Three lower bounds compared for a Hulthén potential with exponential terms

(a) A particle in three dimensions has H = −∇² + V with V = −1/(e^r − 1) − 16e^(−2r) (ħ²/2m = 1). E₀ is its lowest energy. Bound E₀ by a solvable potential, by a factorization and by Temple's inequality.
(b) As in (a), with V = −6/(e^r − 1) − 16e^(−2r).

Bounds are rounded outwards (lower ones down, upper ones up), and energy variances are rounded up. Gaps, percentages and ratios of misses come from the rounded numbers as printed.

(a) The ground state has no node, so work among s states. On u = rψ, with u(0) = 0, H acts as −u″ + Vu. Put z = 1 − e^(−r) ∈ (0, 1), so that z′ = 1 − z and V = −1/z − 15 + 32z − 16z².

The Hulthén potential V₀ = −4/z has levels eₙ = −(4 + (n + 1)²)²/(2n + 2)² while (n + 1)² < 4, and a continuum from −4. Since
  z(V − V₀ − 68/25) = 3 − 443z/25 + 32z² − 16z³ = (z − 2/5)²(359/20 − 16z) + (5/4)(z − 8/25)² ≥ 0
min–max gives E₀ ≥ −25/4 + 68/25 = −353/100.

For real W(r), integrating ‖u′ + Wu‖² by parts gives H = A†A + U, with A = d/dr + W and U = V + W′ − W² (it is enough to treat u that vanish near r = 0). As A†A ≥ 0, E₀ ≥ inf U, and a number lies under U if the difference can be written with no negative term. With W = a/z + bz + kz², U = −(a² + a)/z² + (a − 1)/z − 2ab + b − 15 + (−2ak − b + 2k + 32)z − (b² + 2k + 16)z² − 2bkz³ − k²z⁴, and inf U is largest near a = −0.812, b = 6.64 and k = −4.81. For W = −4/(5z) + 33z/5 − 5z²,
  W′ = 4/(5z²) − 4/(5z) + 33/5 − 83z/5 + 10z² and W² = 16/(25z²) − 264/25 + 8z + 1089z²/25 − 66z³ + 25z⁴
  U = 4/(25z²) − 9/(5z) + 54/25 + 37z/5 − 1239z²/25 + 66z³ − 25z⁴
  z²(U + 143/50) = 4/25 − 9z/5 + 251z²/50 + 37z³/5 − 1239z⁴/25 + 66z⁵ − 25z⁶ = (z − 1/5)²[z(z − 3/5)²(26 − 25z) + (351/25)(z − 47/90)² + 317/52500] + (961/8750)(z − 38/155)² ≥ 0
so E₀ ≥ −143/50 = −2.86.

Let E₁ be the bottom of the rest of the spectrum in this sector. The Hulthén potential V₀ = −5/z has levels eₙ = −(5 + (n + 1)²)²/(2n + 2)² while (n + 1)² < 5, and a continuum from −5. Since
  z(V − V₀ − 5) = 4 − 20z + 32z² − 16z³ = 16(1 − z)(z − 1/2)² ≥ 0
min–max gives E₁ ≥ −81/16 + 5 = −1/16 > −1/5. If E₁ ≥ ρ, then (H − E₀)(H − ρ) ≥ 0, so a state of mean energy η < ρ and variance σ² gives Temple's bounds η − σ²/(ρ − η) ≤ E₀ ≤ η.

For u = φ = z e^(−r), (H + 19)u = (2/z + 32z − 16z²)φ. Averaging over the normalized φ², ⟨zⁿ⁺¹⟩/⟨zⁿ⟩ = (n + 3)/(n + 5), so ⟨1/z²⟩ = 6, ⟨1/z⟩ = 2, ⟨z⟩ = 3/5, ⟨z²⟩ = 2/5, ⟨z³⟩ = 2/7 and ⟨z⁴⟩ = 3/14. Then
  (u, (H + 19)u) = ⟨2/z + 32z − 16z²⟩ = 4 + 96/5 − 32/5 = 84/5
  ‖(H + 19)u‖² = ⟨4/z² + 128 − 64z + 1024z² − 1024z³ + 256z⁴⟩ = 24 + 128 − 192/5 + 2048/5 − 2048/7 + 384/7 = 9992/35
so η = −19 + 84/5 = −11/5 and σ² = 9992/35 − (84/5)² = 568/175. Thus E₀ ≥ −11/5 − (568/175)/(−1/5 + 11/5) = −669/175 > −3.83.

So −2.86 ≤ E₀ ≤ −2.20, a gap of 27% of the binding energy. Numerically (uncertified) E₀ ≈ −2.444. On the same scale the lower bounds −3.53, −2.86 and −3.83 miss it by 44%, 17% and 57%, and the upper by 10%. Here the factorization comes 1.086/0.416 ≈ 2.6 times closer than the solvable potential.

(b) Put z = 1 − e^(−r) ∈ (0, 1), so that z′ = 1 − z and V = −6/z − 10 + 32z − 16z².

The Hulthén potential V₀ = −7/z has levels eₙ = −(7 + (n + 1)²)²/(2n + 2)² while (n + 1)² < 7, and a continuum from −7. Since
  z(V − V₀ − 3/4) = 1 − 43z/4 + 32z² − 16z³ = (z − 1/5)²(1879/80 − 16z) + (169/80)(z − 11/65)² ≥ 0
min–max gives E₀ ≥ −16 + 3/4 = −61/4.

With W = a/z + b + kz, U = −(a² + a)/z² + (−2ab + a − 6)/z − 2ak − b² + k − 10 + (−2bk − k + 32)z − (k² + 16)z², and inf U is largest near a = −1.00, b = 3.90 and k = 0.896. For W = −1/z + 31/8 + 7z/8,
  W′ = 1/z² − 1/z + 7/8 − 7z/8 and W² = 1/z² − 31/(4z) + 849/64 + 217z/32 + 49z²/64
  U = 3/(4z) − 1433/64 + 779z/32 − 1073z²/64
  z(U + 29/2) = 3/4 − 505z/64 + 779z²/32 − 1073z³/64 = (z − 1/5)²(7841/460 − 1073z/64) + (1089/1840)(z − 56/165)² ≥ 0
so E₀ ≥ −29/2 = −14.5.

The Hulthén potential V₀ = −9/z has levels eₙ = −(9 + (n + 1)²)²/(2n + 2)² while (n + 1)² < 9, and a continuum from −9. Since
  z(V − V₀ − 29/4) = 3 − 69z/4 + 32z² − 16z³ = (z − 3/8)²(20 − 16z) + 3/16 ≥ 0
min–max gives E₁ ≥ −169/16 + 29/4 = −53/16 > −7/2.

For u = φ = z e^(−3r), (H + 26)u = (1/z + 32z − 16z²)φ. Averaging over the normalized φ², ⟨zⁿ⁺¹⟩/⟨zⁿ⟩ = (n + 3)/(n + 9), so ⟨1/z²⟩ = 28, ⟨1/z⟩ = 4, ⟨z⟩ = 1/3, ⟨z²⟩ = 2/15, ⟨z³⟩ = 2/33 and ⟨z⁴⟩ = 1/33. Then
  (u, (H + 26)u) = ⟨1/z + 32z − 16z²⟩ = 4 + 32/3 − 32/15 = 188/15
  ‖(H + 26)u‖² = ⟨1/z² + 64 − 32z + 1024z² − 1024z³ + 256z⁴⟩ = 28 + 64 − 32/3 + 2048/15 − 2048/33 + 256/33 = 8996/55
so η = −26 + 188/15 = −202/15 and σ² = 8996/55 − (188/15)² < 6.48. Thus E₀ ≥ −202/15 − 6.48/(−7/2 + 202/15) = −63314/4485 > −14.12.

So −14.12 ≤ E₀ ≤ −13.46, a gap of 4.9% of the binding energy. Numerically (uncertified) E₀ ≈ −13.567. On the same scale the lower bounds −15.25, −14.50 and −14.12 miss it by 12%, 6.9% and 4.1%, and the upper by 0.79%. Here Temple's inequality comes 0.933/0.553 ≈ 1.7 times closer than the factorization.